Local energies for Rydberg atoms with blockade on a triangle with three tails

The bonds ⟨ij⟩ are 1–2, 1–3, 1–4, 2–3, 2–5, 3–6. Each atom is 0 or 1 (excited, at energy δ), and bonded atoms are never both excited. Each allowed flip has amplitude −g. Enclose the lowest eigenvalue E₀ for
  (a) g = 1 on sites 1, 2, 3 and 2 elsewhere; δ = −6 on sites 1, 2, 3 and 4 elsewhere
  (b) g = 3; δ = −2
  (c) g = 1; δ = −4

Bounds are rounded outwards (lower ones down, upper ones up). Percentages come from the rounded numbers as printed.

(a) No off-diagonal element is positive, so by Perron–Frobenius some ground state is nonnegative and has every symmetry. Up to the site permutations (1 2 3)(4 5 6) and (1 2)(4 5), the amplitudes (with their weights) are ψ₁ on 000000 (1), ψ₂ on 100000 (3), ψ₃ on 000100 (3), ψ₄ on 100010 (6), ψ₅ on 000110 (3), ψ₆ on 100011 (3), ψ₇ on 000111 (1). The weight w counts the configurations that share an amplitude. H is symmetric for the squared norm Σ wψ², and ⟨H⟩ = Σ wψ(Hψ)/Σ wψ². On the amplitudes, H acts as
  (Hψ)₁ = −3ψ₂ − 6ψ₃
  (Hψ)₂ = −ψ₁ − 6ψ₂ − 4ψ₄
  (Hψ)₃ = −2ψ₁ + 4ψ₃ − 2ψ₄ − 4ψ₅
  (Hψ)₄ = −2ψ₂ − ψ₃ − 2ψ₄ − 2ψ₆
  (Hψ)₅ = −4ψ₃ + 8ψ₅ − ψ₆ − 2ψ₇
  (Hψ)₆ = −4ψ₄ − ψ₅ + 2ψ₆
  (Hψ)₇ = −6ψ₅ + 12ψ₇
The row sums are −9, −11, −4, −7, 1, −3, 6, so E₀ ≥ −11 (Gershgorin).

For any positive ψ, the lowest level is a weighted average of the entry-by-entry ratios Hψ/ψ, as the overlap of ψ with that nonnegative ground state shows. So the least ratio is a lower bound (Barta), while ⟨H⟩ is an upper bound. ψ = (4, 6, 2, 3, 1, 2, 1) gives Hψ = (−30, −52, −10, −24, −4, −9, 6), with ratios of about −7.5, −8.67, −5, −8, −4, −4.5, 6. The least gives E₀ ≥ −26/3 ≥ −8.6667, and ⟨H⟩ = (−120 − 936 − 60 − 432 − 12 − 54 + 6)/(16 + 108 + 12 + 54 + 3 + 12 + 1) = −804/103 ≤ −7.8058.

ψ = (10, 19, 4, 8, 2, 4, 1) gives Hψ = (−81, −156, −28, −66, −6, −26, 0), with ratios of about −8.1, −8.21, −7, −8.25, −3, −6.5, 0. The least gives E₀ ≥ −33/4 = −8.25, and ⟨H⟩ = (−810 − 8892 − 336 − 3168 − 36 − 312)/(100 + 1083 + 48 + 384 + 12 + 48 + 1) = −6777/838 ≤ −8.0871.

ψ = (44, 88, 15, 36, 5, 15, 2) gives Hψ = (−354, −716, −120, −293, −39, −119, −6), with ratios of about −8.05, −8.14, −8, −8.14, −7.8, −7.93, −3. The least gives E₀ ≥ −293/36 ≥ −8.1389, and ⟨H⟩ = (−15576 − 189024 − 5400 − 63288 − 585 − 5355 − 12)/(1936 + 23232 + 675 + 7776 + 75 + 675 + 4) ≤ −8.1238.

Hence −8.1389 ≤ E₀ ≤ −8.1238, a gap of 0.71% of the trial energy's depth below the best unsymmetrized configuration (at −6). Numerically (uncertified) E₀ ≈ −8.1242, so the lower bound has 97% of the slack.

(b) Now
  (Hψ)₁ = −9ψ₂ − 9ψ₃
  (Hψ)₂ = −3ψ₁ − 2ψ₂ − 6ψ₄
  (Hψ)₃ = −3ψ₁ − 2ψ₃ − 6ψ₄ − 6ψ₅
  (Hψ)₄ = −3ψ₂ − 3ψ₃ − 4ψ₄ − 3ψ₆
  (Hψ)₅ = −6ψ₃ − 4ψ₅ − 3ψ₆ − 3ψ₇
  (Hψ)₆ = −6ψ₄ − 3ψ₅ − 6ψ₆
  (Hψ)₇ = −9ψ₅ − 6ψ₇
The row sums are −18, −11, −17, −13, −16, −15, −15, so E₀ ≥ −18.

ψ = (6, 4, 6, 4, 6, 5, 6) gives Hψ = (−90, −50, −90, −61, −93, −72, −90), with ratios −15, −12.5, −15, −15.25, −15.5, −14.4, −15. The least gives E₀ ≥ −31/2 = −15.5, and ⟨H⟩ = (−540 − 600 − 1620 − 1464 − 1674 − 1080 − 540)/(36 + 48 + 108 + 96 + 108 + 75 + 36) = −2506/169 ≤ −14.8284.

ψ = (18, 10, 19, 12, 20, 15, 20) gives Hψ = (−261, −146, −284, −180, −299, −222, −300), with ratios of about −14.5, −14.6, −14.95, −15, −14.95, −14.8, −15. The least gives E₀ ≥ −15, and ⟨H⟩ = (−4698 − 4380 − 16188 − 12960 − 17940 − 9990 − 6000)/(324 + 300 + 1083 + 864 + 1200 + 675 + 400) ≤ −14.8898.

ψ = (72, 40, 79, 50, 84, 62, 85) gives Hψ = (−1071, −596, −1178, −743, −1251, −924, −1266), with ratios of about −14.875, −14.9, −14.91, −14.86, −14.89, −14.90, −14.89. The least gives E₀ ≥ −1178/79 ≥ −14.9114, and ⟨H⟩ = (−77112 − 71520 − 279186 − 222900 − 315252 − 171864 − 107610)/(5184 + 4800 + 18723 + 15000 + 21168 + 11532 + 7225) ≤ −14.8919.

Hence −14.9114 ≤ E₀ ≤ −14.8919, a gap of 0.22% of the trial energy's depth below the best unsymmetrized configuration (at −6). Numerically E₀ ≈ −14.8920, so the lower bound has over 99% of the slack.

(c) Now
  (Hψ)₁ = −3ψ₂ − 3ψ₃
  (Hψ)₂ = −ψ₁ − 4ψ₂ − 2ψ₄
  (Hψ)₃ = −ψ₁ − 4ψ₃ − 2ψ₄ − 2ψ₅
  (Hψ)₄ = −ψ₂ − ψ₃ − 8ψ₄ − ψ₆
  (Hψ)₅ = −2ψ₃ − 8ψ₅ − ψ₆ − ψ₇
  (Hψ)₆ = −2ψ₄ − ψ₅ − 12ψ₆
  (Hψ)₇ = −3ψ₅ − 12ψ₇
The row sums are −6, −7, −9, −11, −12, −15, −15, so E₀ ≥ −15.

ψ = (1, 1, 1, 1, 2, 3, 5) gives Hψ = (−6, −7, −11, −13, −26, −40, −66), with ratios of about −6, −7, −11, −13, −13, −13.33, −13.2. The least gives E₀ ≥ −40/3 ≥ −13.3334, and ⟨H⟩ = (−6 − 21 − 33 − 78 − 156 − 360 − 330)/(1 + 3 + 3 + 6 + 12 + 27 + 25) = −984/77 ≤ −12.7792.

ψ = (1, 1, 3, 3, 7, 11, 18) gives Hψ = (−12, −11, −33, −39, −91, −145, −237), with ratios of about −12, −11, −11, −13, −13, −13.18, −13.17. The least gives E₀ ≥ −145/11 ≥ −13.1819, and ⟨H⟩ = (−12 − 33 − 297 − 702 − 1911 − 4785 − 4266)/(1 + 3 + 27 + 54 + 147 + 363 + 324) ≤ −13.0642.

ψ = (3, 3, 8, 10, 24, 40, 66) gives Hψ = (−33, −35, −103, −131, −314, −524, −864), with ratios of about −11, −11.67, −12.875, −13.1, −13.08, −13.1, −13.09. The least gives E₀ ≥ −131/10 = −13.1, and ⟨H⟩ = (−99 − 315 − 2472 − 7860 − 22608 − 62880 − 57024)/(9 + 27 + 192 + 600 + 1728 + 4800 + 4356) ≤ −13.0855.

Hence −13.1 ≤ E₀ ≤ −13.0855, a gap of 1.3% of the trial energy's depth below the best unsymmetrized configuration (at −12). Numerically E₀ ≈ −13.0867, so the lower bound has 92% of the slack.